Free energy of the six-state Potts ferromagnet on the trellis lattice

The infinite trellis lattice has sites A and B in each cell (x,y). The bonds are A–A(1,0), A–B, A–B(−1,0), A–B(0,−1), B–B(1,0) and their translates, where a bare letter means cell 0. Each site has one of the colours a, b, c, d, e, f, and δᵢⱼ is 1 for equal colours and 0 otherwise. The Boltzmann weight has a factor (5/2)^δᵢⱼ for each bond. Z sums these weights on a box of N sites with free boundaries. Bound p = lim (ln Z)/N, which is −βf per site.

Bounds are rounded outwards (lower ones down, upper ones up). Gaps and percentages come from the printed numbers.

Give the states a, b, c, d, e, f independent probabilities (12/13, 1/65, 1/65, 1/65, 1/65, 1/65) on every site. By Gibbs–Bogoliubov, p is at least any state's entropy plus its mean log weight, here 0.3950 + 2.1331 ln(5/2), so p ≥ 2.3495.

Order the sites by y, then x, then letter, and write the weight as a product of one factor W per site, which depends on that site and on a few earlier ones, its shield. Summing over the last site turns its W into a number R(shield), and so on backwards, so each site multiplies Z by between min R and max R. Moving a positive factor from some sites in one W to their translates in another leaves p unchanged, and can make R more even. Each site is numbered 0, and its shield 1, 2, … is the first k of its list, but always includes those before the semicolon, with which it interacts.
A: B(−1,0), A(−1,0), B(0,−1); B(1,−1), B(2,−1), B(3,−1), B(4,−1), B(−2,0)
B: A, B(−1,0); B(1,−1), B(2,−1), B(3,−1), B(−2,0), B(4,−1), B(−3,0)
Shield states are listed up to permuting the colours.

With nothing moved, only the sites that interact with site 0 matter.
A: W = (5/2)^(δ₀₁ + δ₀₂ + δ₀₃), so R(aaa) = 125/8 + 5 = 165/8, R(aab) = R(aba) = R(abb) = 25/4 + 5/2 + 4 = 51/4, R(abc) = 3×5/2 + 3 = 21/2.
B: W = (5/2)^(δ₀₁ + δ₀₂), so R(aa) = 25/4 + 5 = 45/4, R(ab) = 2×5/2 + 4 = 9.
Hence 21/2 × 9 ≤ e^(2p) ≤ 165/8 × 45/4, and 2.274 ≤ p ≤ 2.724.

At k = 2, move factors from 1,2 of A to 0,1 of B and 1,2 of B to 0,1 of A.
A: W = (5/2)^(δ₀₁ + δ₀₂ + δ₀₃) · (3/4)^(−δ₀₁ + δ₁₂), so R(aaa) = 125/8 + 5×3/4 = 155/8, R(aab) = 25/4 + 15/8 + 4×3/4 = 89/8, R(aba) = 25/3 + 5/2 + 4 = 89/6, R(abb) = 10/3 + 25/4 + 4 = 163/12, R(abc) = 10/3 + 2×5/2 + 3 = 34/3.
B: W = (5/2)^(δ₀₁ + δ₀₂) · (4/3)^(δ₀₁ − δ₁₂), so R(aa) = 25/4 + 5×3/4 = 10, R(ab) = 10/3 + 5/2 + 4 = 59/6.
Hence 89/8 × 59/6 ≤ e^(2p) ≤ 155/8 × 10, and 2.347 ≤ p ≤ 2.634.

At k = 3, move factors from 1,2 of A to 0,1 of B; 1,3 of A to 0,3 of B and 1,2 of B to 0,1 of A.
A: W = (5/2)^(δ₀₁ + δ₀₂ + δ₀₃) · (3/4)^(−δ₀₁ + δ₁₂ + δ₁₃), so R(aaa) = 375/32 + 5×9/16 = 465/32, R(aab) = R(aba) = 25/4 + 15/8 + 4×3/4 = 89/8, R(abb) = 10/3 + 25/4 + 4 = 163/12, R(abc) = 10/3 + 2×5/2 + 3 = 34/3.
B: W = (5/2)^(δ₀₁ + δ₀₂) · (4/3)^(δ₀₁ + δ₀₃ − δ₁₂), so R(aaa) = 25/3 + 5×3/4 = 145/12, R(aab) = 25/4 + 1 + 4×3/4 = 41/4, R(aba) = 40/9 + 5/2 + 4 = 197/18, R(abb) = 2×10/3 + 4 = 32/3, R(abc) = 10/3 + 5/2 + 4/3 + 3 = 61/6.
Hence 89/8 × 61/6 ≤ e^(2p) ≤ 465/32 × 145/12, and 2.364 ≤ p ≤ 2.585.

At k = 4, move factors from 2,3 of A to 0,4 of A; 1,2 of A to 0,1 of B; 1,3 of A to 0,3 of B; 3,4 of A to 2,0 of B; 1,2 of B to 0,1 of A and 1,3 of B to 0,4 of A.
A: W = (5/2)^(δ₀₁ + δ₀₂ + δ₀₃) · (6/5)^(δ₀₄ − δ₂₃) · (11/16)^δ₁₂ · (2/3)^δ₁₃ · (16/17)^δ₃₄ · (13/9)^δ₀₁ · (15/13)^δ₀₄, so R(aaaa) = 13.03, R(aaab) = 10.68, R(aaba) = 8.5938 + 1.7188 + 4×0.6875 ≈ 13.06, R(aabb) = 10.67, R(aabc) = 10.94, R(abaa) = 11.92, R(abab) = 10.99, R(abac) = 6.019 + 1.667 + 0.923 + 3×0.667 = 10.61, R(abba) = 12.71, R(abbb) = 12.76, R(abbc) = 11.87, R(abca) = 13.00, R(abcb) = 12.57, R(abcc) = 11.83, R(abcd) = 12.00.
B: W = (5/2)^(δ₀₁ + δ₀₂) · (16/11)^δ₀₁ · (3/2)^δ₀₃ · (17/16)^δ₀₂ · (9/13)^δ₁₂ · (13/15)^δ₁₃, so R(aaaa) = R(aaab) = 8.69 + 5×0.60 = 11.69, R(aaba) = R(aabb) = R(aabc) = 6.69 + 1.04 + 4×0.69 = 10.49, R(abaa) = R(abab) = R(abac) = 4.727 + 2.302 + 4×0.867 ≈ 10.50, R(abba) = R(abbb) = R(abbc) = 3.64 + 3.98 + 4 = 11.62, and otherwise R = 10.79.
Hence, rounding outwards, 10.60 × 10.49 ≤ e^(2p) ≤ 13.07 × 11.70, and 2.355 ≤ p ≤ 2.515.

Next, arbitrary moved factors are optimized for each side separately, the lower one by a local search. The upper bound is then the Markov entropy decomposition, which replaces the entropy per site by that of a site given its shield. Gaps are relative to Δ = p − 2.1735, the gain over uniformly random states, which is 0.251 at the midpoint of the best bounds.
k | shield states | p ≥ | p ≤ | gap/Δ | time
2 | 7 | 2.370 | 2.575 | 82% | 0.2 s
3 | 10 | 2.372 | 2.550 | 71% | 0.2 s
4 | 30 | 2.397 | 2.480 | 33% | 0.4 s
5 | 104 | 2.406 | 2.454 | 19% | 0.7 s
6 | 406 | 2.410 | 2.445 | 14% | 3 s
7 | 1,752 | 2.412 | 2.437 | 10% | 27 s
8 | 8,222 | 2.415 | 2.434 | 7.6% | 28 s

Adding B(1,−1) for A and B(2,−1) for B at k = 4 divides the gap by 2.1, while adding B(1,−1) for B at k = 3 removes 13% of it. The Bethe approximation, 2.3674, lies 19% of Δ below the best lower bound. At k = 6, the upper bound is 2.724 with nothing moved, no better with one-site factors, 2.462 with pairs, 2.449 with triples, 2.446 with four-site factors and 2.445 with all.

The local distribution that attains the k = 8 upper bound has, uncertified, ⟨δᵢⱼ⟩ = 0.564, against 0.853 in the product state. With the weight (5/2)^(δᵢⱼ) changed to w^(δᵢⱼ), the bounds on p are these.
w | product state ≥ | k = 6 ≥ | k = 6 ≤
4/3 | 1.911 | 1.9277253 | 1.9277327
5/3 | 2.004 | 2.06120 | 2.06148
2 | 2.080 | 2.1966 | 2.1994
5/2 | 2.349 | 2.410 | 2.445
3 | 2.768 | 2.772 | 2.788
4 | 3.470 | 3.4709 | 3.4724
6 | 4.480 | 4.480043 | 4.480135